Ising model on the centred rectangular lattice, with J₁, J₂, J₃ and J₄

The infinite centred rectangular lattice consists of the integer points (x, y) with x + y even, with metric R² = x² + 2y². Each site has a spin σ = ±1, and H = Σ J σᵢσⱼ, counting each pair once, with couplings labelled by symmetry class.

class | R² | example | pairs per site
1 | 3 | (0,0) to (1,1) | 2
2 | 4 | (0,0) to (2,0) | 1
3 | 8 | (0,0) to (0,2) | 1
4 | 11 | (0,0) to (3,1) | 2

Bound the ground-state energy per site, E₀, for (J₁, J₂, J₃, J₄) = (3, 2, 1, −1), (−5, 1, 2, 1), (−2, 1, 1, 2), (3, 2, 3, 1), (3, 1, −1, −1) and (−3, −1, −1, 1).

With spatial averages C = ⟨σᵢσⱼ⟩, the energy per site is E = 2J₁C₁ + J₂C₂ + J₃C₃ + 2J₄C₄. An inequality that holds in every state of a small cluster can be averaged over all the cluster's symmetry images. That makes it a linear constraint on these moments in any configuration, periodic or not. Below, a, b, c, … are the values on a cluster's sites, in order, and brackets give the classes of their pairs. Each step adds a constraint that the last optimum violates, and minimizes E again. The steps were picked from a wider search, with the final certificate known.

For (3, 2, 1, −1), E = 6C₁ + 2C₂ + C₃ − 2C₄. Term by term, E ≥ −11 at the moments (C₁, C₂, C₃, C₄) = (−1, −1, −1, 1).
On the triangle a (0,0), b (2,0), c (1,1) [ac, bc in class 1; ab in 2], ⟨(a+b+c)²⟩ = 3 + 4C₁ + 2C₂ ≥ 1, as the sum is odd, so L₁ = 1 + 2C₁ + C₂ ≥ 0. It was −2 at the last optimum; now linear programming gives E ≥ −7 at (−1, 1, −1, 1).
On the triangle a (0,0), b (3,1), c (0,2) [ac in 3; ab, bc in 4], (a−b+c)² ≥ 1 gives L₂ = 1 + C₃ − 2C₄ ≥ 0. It was −2; now E ≥ −5 at (−1, 1, −1, 0).
On (−2,0), (0,0), (1,1) [bc in 1; ab in 2; ac in 4], (b+c−a)² ≥ 1 gives L₃ = 1 + C₁ − C₂ − C₄ ≥ 0. It was −1; now E ≥ −13/3 at (−2/3, 1/3, −1, 0).
On (0,0), (1,1), (0,2) [ab, bc in 1; ac in 3], (a+b+c)² ≥ 1 gives L₄ = 1 + 2C₁ + C₃ ≥ 0. It was −4/3; now E ≥ −4 at (−1/2, 0, 0, 1/2).
The certificate is E + 4 = (5/2)L₁ + (3/4)L₂ + (1/2)L₃ + (1/4)L₄, in which no term is negative. From above, a search of periodic cells suggests σ = −1 only where 3x − y ≡ 0, 2 mod 8 (4-site cell). Per cell 6 of 8, 2 of 4, 2 of 4 and 2 of 8 pairs are antiparallel, which matches the optimum, so E₀ = −4.
Relative to the ordering energy (a uniformly random configuration’s energy minus this one’s), 4, the gap went 175%, 75%, 25%, 8.3%, 0, and dropping one constraint reopens it to 125% (L₁), 25% (L₂), 25% (L₃) or 8.3% (L₄). For general couplings the multipliers are (J₁ + J₂ − J₃ − J₄)/2 on L₁, (J₂ + J₃ − J₁ − 3J₄)/4 on L₂, (J₁ − J₂ − J₃ − J₄)/2 on L₃ and (J₁ − J₂ + 3J₃ + 3J₄)/4 on L₄. Varying J₄ alone, the proof holds for −4/3 ≤ J₄ ≤ 0. Below −4/3 the structure is beaten by σ = −1 only where x ≡ 0 mod 3 (3-site cell), with moments (−1/3, −1/3, 1, 1). Above 0 it is beaten by σ = −1 only where x ≡ 0 mod 2 (2-site cell), with moments (−1, 1, 1, −1).

For (−5, 1, 2, 1), E = −10C₁ + C₂ + 2C₃ + 2C₄. With L₁ to L₄, E ≥ −15 at (1, −1, −1, −1).
On the sites of L₄, (a−b+c)² ≥ 1 gives L₅ = 1 − 2C₁ + C₃ ≥ 0. It was −2; now E ≥ −11 at (1, −1, 1, −1).
On the sites of L₁, (a+b−c)² ≥ 1 gives L₆ = 1 − 2C₁ + C₂ ≥ 0. It was −2; now E ≥ −9 at (1, 1, 1, −1).
On the sites of L₃, (a−b+c)² ≥ 1 gives L₇ = 1 − C₁ − C₂ + C₄ ≥ 0. It was −2; now E ≥ −19/3 at (1/3, −1/3, −1/3, −1).
On the sites of L₂, (a+b+c)² ≥ 1 gives L₈ = 1 + C₃ + 2C₄ ≥ 0. It was −4/3; now E ≥ −6 at (1/2, 0, 0, −1/2).
The certificate is E + 6 = (7/4)L₅ + (5/2)L₆ + (3/2)L₇ + (1/4)L₈. Take σ = −1 only where x − y ≡ 0, 2 mod 8 (4-site cell). Per cell 2 of 8, 2 of 4, 2 of 4 and 6 of 8 pairs are antiparallel, which matches the optimum, so E₀ = −6.
Relative to the ordering energy, 6, the gap went 150%, 83%, 50%, 5.6%, 0, and dropping one constraint reopens it to 39% (L₅), 83% (L₆), 50% (L₇) or 5.6% (L₈). For general couplings the multipliers are (3J₃ − J₁ − J₂ − 3J₄)/4 on L₅, (J₂ + J₄ − J₁ − J₃)/2 on L₆, (J₄ − J₁ − J₂ − J₃)/2 on L₇ and (J₁ + J₂ + J₃ + 3J₄)/4 on L₈. Varying J₃ alone, the proof holds for 1 ≤ J₃ ≤ 5. Below 1 the structure is beaten by σ = +1 everywhere, with moments (1, 1, 1, 1). Above 5 it is beaten by σ = −1 only where x − y ≡ 0 mod 4 (2-site cell), with moments (0, −1, −1, 0).

For (−2, 1, 1, 2), E = −4C₁ + C₂ + C₃ + 4C₄. With L₁ to L₈, E ≥ −14/3 at (1/3, −1/3, 1, −1).
The certificate is E + 14/3 = (5/3)L₆ + (2/3)L₇ + L₈ + (4/3)(1 + C₄). Take σ = −1 only where x ≡ 0, 1, 2 mod 6 (6-site cell). Per cell 4 of 12, 4 of 6, 0 of 6 and 12 of 12 pairs are antiparallel, which matches the optimum, so E₀ = −14/3.
Relative to the ordering energy, 14/3, dropping one constraint reopens the gap to 71% (L₆), 29% (L₇) or 29% (L₈). As C₁ = 1/3 − (1/3)L₆ − (1/3)L₇ + (1/3)(1 + C₄), any configuration within ε of E₀ has 1/3 − (1/2)ε ≤ C₁ ≤ 1/3 + (1/4)ε.

For (3, 2, 3, 1), E = 6C₁ + 2C₂ + 3C₃ + 2C₄. With L₁ to L₈, E ≥ −5 at (0, −1, −1, 0).
The certificate is E + 5 = 2L₁ + L₄ + L₈ + (1 + C₃). Take σ = −1 only where x − y ≡ 0 mod 4 (2-site cell). Per cell 2 of 4, 2 of 2, 2 of 2 and 2 of 4 pairs are antiparallel, which matches the optimum, so E₀ = −5.
Relative to the ordering energy, 5, dropping one constraint reopens the gap to 40% (L₁), 27% (L₄) or 40% (L₈). The simpler choice of σ = +1 everywhere has moments (1, 1, 1, 1), so the certificate's nonzero terms are L₁ = 4, L₄ = 4, L₈ = 4 and 1 + C₃ = 2, and it lies 2·4 + 4 + 4 + 2 = 18 above the lower bound.

For (3, 1, −1, −1), E = 6C₁ + C₂ − C₃ − 2C₄. With L₁ to L₈, E ≥ −16/3 at (−1/3, −1/3, 1, 1).
The certificate is E + 16/3 = (7/3)L₁ + (4/3)L₃ + (1 − C₃) + (2/3)(1 − C₄). Take σ = −1 only where x ≡ 0 mod 3 (3-site cell). Per cell 4 of 6, 2 of 3, 0 of 3 and 0 of 6 pairs are antiparallel, which matches the optimum, so E₀ = −16/3.
Relative to the ordering energy, 16/3, dropping one constraint reopens the gap to 88% (L₁) or 50% (L₃). The simpler choice of σ = −1 only where x ≡ 0 mod 2 (2-site cell) has moments (−1, 1, 1, −1), so the certificate's nonzero term is 1 − C₄ = 2, and it lies (2/3)·2 = 4/3 above the lower bound.

For (−3, −1, −1, 1), E = −6C₁ − C₂ − C₃ + 2C₄. With L₁ to L₈, E ≥ −6 at (1, 1, 1, 1).
The certificate is E + 6 = L₆ + 2L₇ + 2(1 − C₁) + (1 − C₃). Take σ = +1 everywhere. Per cell 0 of 2, 0 of 1, 0 of 1 and 0 of 2 pairs are antiparallel, which matches the optimum, so E₀ = −6.
Relative to the ordering energy, 6, dropping one constraint reopens the gap to 33% (L₆) or 67% (L₇). For general couplings the multipliers are J₂ + 2J₄ on L₆, 2J₄ on L₇, −2J₁ − 2J₂ − 6J₄ on (1 − C₁) and −J₃ on (1 − C₃). Varying J₂ alone, the proof holds for −2 ≤ J₂ ≤ 0. Above 0 the structure is beaten by σ = −1 only where x ≡ 0, 1, 2 mod 6 (6-site cell), with moments (1/3, −1/3, 1, −1).

The searches whose results were kept took 0.3 s.